Inner projections for two particles on a 3-sphere, with van der Waals repulsion

Two spin-½ fermions on the surface of a 3-sphere in ℝ⁴ have H = −½(∇₁² + ∇₂²) + V, with V = 8/r⁶ along the chord r, for unit radius. E is the lowest level of symmetry ³Dᵉ, whose states are functions of r times x₁y₁ − x₂y₂.

Bounds are rounded outwards (lower ones down, upper ones up). Gaps come from the printed numbers.

Write the state as f(r) times the free state with orbital momenta 0 and 2. On f, H = 4 + K + V, and means ⟨…⟩ have the weight r⁴(4 − r²)^(3/2) on [0, 2]. Here Krᵏ = ¼k(k + 8) rᵏ − k(k + 3) rᵏ⁻², so Kr = −4/r + (9/4)r and Kr² = −10 + 5r². Its levels are 0, 5, 12, … ⟨Krᵏ⟩ = 0 and ⟨r⟩ = μ = (4096/945)/π ≈ 1.379680 give ⟨r⁻¹⟩ = (9/16)μ, ⟨r²⟩ = 2, ⟨r³⟩ = (24/11)μ, ⟨r⁴⟩ = 14/3, ⟨r⁵⟩ = (768/143)μ, ⟨r⁶⟩ = 12, ⟨r⁷⟩ = (2048/143)μ, ⟨r⁸⟩ = 33, ⟨r⁹⟩ = (98304/2431)μ and ⟨r¹⁰⟩ = 286/3.

Schwarz's inequality gives V ≥ |g⟩⟨g|/⟨g²/V⟩ for any g. Choosing g = (K − ε)f makes this weaker repulsion solvable: it lifts as many of K's levels above ε as the quadratic form G = ⟨fg⟩ + ⟨g²/V⟩ has negative directions. Try f = 1, with Kf = 0 and 1/V = r⁶/8:
⟨r⁶f²⟩ = ⟨r⁶⟩ = 12.
So G = (3/2)ε² − ε, negative from 0 to 0.667. Hence E − 4 ≥ 0.666.

At ε = 1.641, one level must be lifted:
f = 1 − 1.63r + 0.143r²
g = 6.52/r − 3.071 − 0.99267r + 0.480337r²
⟨fg⟩ ≈ ⟨6.52/r − 13.6986 + 4.94542r + 1.6592361r² − 0.92490112r³ + 0.068688191r⁴⟩ ≈ −0.960659
⟨g²/V⟩ ≈ ⟨5.3138r⁴ − 5.00573r⁵ − 0.43917198r⁶ + 1.5450717r⁷ − 0.24560452r⁸ − 0.11920403r⁹ + 0.028840454r¹⁰⟩ ≈ 0.960040.
G ≈ −0.000619 < 0, so E − 4 ≥ 1.641. Bazley's projection on 1, 2, 4, 8 and 16 of K's eigenfunctions gives 0.666, 1.408, 1.672, 1.68254 and 1.6834145.

Building f from the first n of 1, r, r², …, with Rayleigh–Ritz in r, r², r³, …, encloses E − 4. Gaps are relative to V's shift of this level, about 1.68.
n | lower | upper | gap | time
2 | 1.61 | 1.79 | 11% | 10 ms
3 | 1.64 | 1.78 | 8.3% | 10 ms
4 | 1.662 | 1.704 | 2.5% | 20 ms
6 | 1.6808 | 1.6893 | 0.51% | 20 ms
8 | 1.6831 | 1.6845 | 0.083% | 30 ms
12 | 1.683396 | 1.683461 | 0.0039% | 70 ms
16 | 1.6834162 | 1.6834194 | 0.00019% | 0.12 s
24 | 1.683417867 | 1.683417888 | 1.3×10⁻⁶% | 0.26 s
So 5.683417867 ≤ E ≤ 5.683417888.